Cutting a C₂₂H₁₆ non-Kekulé diradical with four hexagons into fragments: lower bounds in the Hubbard model

The molecule is C₂₂H₁₆, with the SMILES C=Cc1ccc([CH]c2cc3c4c(cccc4c2)C=C[CH]3)cc1. Its 22 carbons, numbered in that order, have one π orbital each, and the 25 bonds are 1–2–…–17, 18–19–20, 21–22, 3–22, 6–21, 8–17, 10–20, 11–16 and 12–18. The Hamiltonian is H = −t Σ hᵢⱼ + U Σ nᵢ↑nᵢ↓, where hᵢⱼ = Σσ (c†ᵢσ cⱼσ + h.c.) hops along a bond. Here t = 1 and U = 8, so energies are in units of t.

We bound E₀, the lowest energy of this finite lattice model with 22 π electrons, using interacting pieces of at most six atoms.

Bounds are rounded outwards (lower ones down, upper ones up). Gaps and percentages come from the printed numbers.

From above, the best determinant found, with Sᶻ = 1, gives −6.117 and a matrix-product state of bond dimension 300 gives E₀ ≤ −7.858, with a hopping energy of −15.0. For a lower bound, put xᵢ = nᵢ − 1 and qᵢ = xᵢ²/2. Since Σxᵢ = 0, the on-site terms equal 8Σqᵢ. If H is cut into pieces, E₀ is at least the sum of their lowest eigenvalues, each taken over all electron numbers N and spins S (Anderson's bound).

Start with the hexagons with linking pieces. A linking piece is a bond that those rings miss, with its neighbours if that makes at most six. Each term is shared equally among those of the seven pieces that contain it. Like pieces share a row.

piece | how many | N, S | energy ≥
−(h₁₂ + h₂₃) − (1/2)(h₃₄ + h₃,₂₂) + 8(q₁ + q₂) + 4(q₃ + q₄ + q₂₂) | 1 | 5, 1/2 | −1.093
−(1/2)(h₃₄ + h₃,₂₂ + h₅₆ + h₆,₂₁) − (h₄₅ + h₂₁,₂₂) + 4(q₃ + q₄ + q₅ + q₂₁ + q₂₂) + (8/3)q₆ | 1 | 6, 0 | −2.074
−(1/2)(h₅₆ + h₆₇ + h₆,₂₁ + h₇₈) + 4(q₅ + q₇ + q₂₁) + (8/3)(q₆ + q₈) | 2 | 5, 1/2 | −0.788
−(1/2)(h₈₉ + h₈,₁₇ + h₁₀,₁₁ + h₁₁,₁₆) − (h₉,₁₀ + h₁₆,₁₇) + (8/3)(q₈ + q₁₁) + 4(q₉ + q₁₀ + q₁₆ + q₁₇) | 1 | 6, 0 | −2.126
−(1/2)(h₁₀,₁₁ + h₁₁,₁₂) − (h₁₀,₂₀ + h₁₂,₁₈ + h₁₈,₁₉ + h₁₉,₂₀) + 4(q₁₀ + q₁₂) + (8/3)q₁₁ + 8(q₁₈ + q₁₉ + q₂₀) | 2 | 6, 0 | −1.983

So E₀ ≥ −1.093 − 2.074 − 2×0.788 − 2.126 − 2×1.983 = −10.835. The pieces' ground states disagree: ⟨h₆₇⟩ is 0.48 in {5, 6, 7, 8, 21} but 0.98 in {6, 7, 8, 9, 17} (the symmetry-averaged trial state has 0.55), and ⟨q₄⟩ is 0.017 in {1, 2, 3, 4, 22} but 0.082 in {3, 4, 5, 6, 21, 22} (the trial state has 0.039). Moving a little of a term to the piece where it contributes the higher energy raises the sum.

The next table tunes the shares, then adds a free-electron piece that spans the whole graph (its minimum is −Σ|one-electron levels|), and then lets overlapping pieces trade terms Sᵢ·Sⱼ, xᵢxⱼ and longer hops that cancel in the sum. A piece that lies inside a larger one is dropped.

pieces | how many | atoms in each | equal | tuned | free piece | trades | gap/hopping energy | seconds
bonds | 25 | 2 | −22.84 | −22.61 | −20.36 | −20.36 | 83% | 3.3
stars (an atom and its neighbours) | 21 | 3–4 | −12.82 | −10.06 | −10.06 | −9.82 | 13% | 7.7
connected triples | 35 | 3 | −14.23 | −11.83 | −11.83 | −11.79 | 26% | 8.4
hexagons with linking pieces | 7 | 5–6 | −10.84 | −9.65 | −9.65 | −9.54 | 11% | 15
connected sets of four | 55 | 4 | −13.59 | −9.69 | −9.69 | −9.23 | 9.1% | 55
bonds with all their neighbours | 24 | 4–6 | −12.12 | −9.13 | −9.13 | −8.81 | 6.3% | 42

For the bonds with all their neighbours, the three steps remove 70%, 0% and 8% of the equal shares' gap. The connected sets of four end above the hexagons with linking pieces, although the latter have up to six atoms.

Here is a whole certificate on the bonds with all their neighbours, with the shares from the column “tuned” rounded. Copies are images under the symmetries of H. A piece's slack is its mean in the symmetry-averaged trial state less its bound.

piece | copies | N, S | energy ≥ | slack
−h₁₂ − 0.76h₂₃ − 0.19(h₃₄ + h₃,₂₂) + 8q₁ + 7.88q₂ + 2.84q₃ + 0.16(q₄ + q₂₂) | 1 | 5, 1/2 | −0.792 | 0.039
−0.12h₂₃ − 0.37h₃₄ − 0.15h₃,₂₂ − 0.24h₄₅ + 0.06q₂ + 2.25q₃ + 3.34q₄ + 0.27q₅ + 0.19q₂₂ | 2 | 5, 1/2 | −0.317 | 0.044
−0.29h₃₄ − 0.53h₄₅ − 0.2h₅₆ + 0.33q₃ + 4.22q₄ + 3.7q₅ − 0.08q₆ | 2 | 4, 0 | −0.386 | 0.050
−0.23h₄₅ − 0.42h₅₆ − 0.22h₆₇ − 0.19h₆,₂₁ + 0.09q₄ + 3.55q₅ + 2.82q₆ + 0.45q₇ + 0.19q₂₁ | 2 | 5, 1/2 | −0.382 | 0.053
−0.19(h₅₆ + h₆,₂₁) − 0.38h₆₇ − 0.15h₇₈ + 0.29(q₅ + q₂₁) + 2.6q₆ + 2.96q₇ − 0.07q₈ | 1 | 4, 1 or 6, 1 | −0.327 | 0.062
−0.18h₆₇ − 0.41h₇₈ − 0.22(h₈₉ + h₈,₁₇) − 0.08q₆ + 3.3q₇ + 2.69q₈ + 0.41(q₉ + q₁₇) | 1 | 5, 1/2 | −0.376 | 0.063
−0.22(h₇₈ + h₈,₁₇) − 0.41h₈₉ − 0.18h₉,₁₀ + 0.42(q₇ + q₁₇) + 2.76q₈ + 3.33q₉ − 0.08q₁₀ | 2 | 5, 1/2 | −0.370 | 0.056
−0.15h₈₉ − 0.38h₉,₁₀ − 0.2h₁₀,₁₁ − 0.22h₁₀,₂₀ − 0.07q₈ + 2.9q₉ + 2.8q₁₀ + 0.2q₁₁ + 0.37q₂₀ | 2 | 5, 1/2 | −0.341 | 0.058
−0.22h₉,₁₀ − 0.37h₁₀,₁₁ − 0.2h₁₀,₂₀ − 0.14h₁₁,₁₂ − 0.13h₁₁,₁₆ + 0.44q₉ + 2.76q₁₀ + 2.52q₁₁ + 0.04q₁₂ − 0.02q₁₆ + 0.3q₂₀ | 2 | 6, 0 | −0.376 | 0.069
−0.22h₉,₁₀ − 0.17h₁₀,₁₁ − 0.37h₁₀,₂₀ − 0.19h₁₉,₂₀ + 0.5q₉ + 2.62q₁₀ − 0.01q₁₁ + 0.16q₁₉ + 3.06q₂₀ | 2 | 5, 1/2 | −0.343 | 0.053
−0.13(h₁₀,₁₁ + h₁₁,₁₆) − 0.36h₁₁,₁₂ − 0.19(h₁₂,₁₃ + h₁₂,₁₈) + 0.01(q₁₀ + q₁₆) + 2.42q₁₁ + 2.68q₁₂ + 0.32(q₁₃ + q₁₈) | 1 | 6, 0 | −0.350 | 0.066
−0.21h₁₀,₂₀ − 0.29h₁₈,₁₉ − 0.5h₁₉,₂₀ − 0.09q₁₀ + 0.49q₁₈ + 3.8q₁₉ + 3.74q₂₀ | 2 | 4, 0 | −0.380 | 0.044
−0.18(h₁₁,₁₂ + h₁₃,₁₄) − 0.38h₁₂,₁₃ − 0.21h₁₂,₁₈ + 0.08q₁₁ + 2.72q₁₂ + 2.98q₁₃ + 0.11q₁₄ + 0.36q₁₈ | 2 | 5, 1/2 | −0.342 | 0.053
−0.22h₁₂,₁₃ − 0.53h₁₃,₁₄ − 0.31h₁₄,₁₅ − 0.1q₁₂ + 3.85q₁₃ + 3.93q₁₄ + 0.53q₁₅ | 2 | 3, 1/2 or 5, 1/2 | −0.414 | 0.049

So E₀ ≥ −0.792 − 2×0.317 − 2×0.386 − 2×0.382 − 0.327 − 0.376 − 2×0.370 − 2×0.341 − 2×0.376 − 2×0.343 − 0.350 − 2×0.380 − 2×0.342 − 2×0.414 = −9.147. The slacks of all copies add up to 1.288, which is this certificate's gap up to rounding, and 11% of that lies in the piece on {9, 10, 11, 12, 16, 20} and its image. The best entry in the table of all the cuts gives −8.81 ≤ E₀ ≤ −7.858.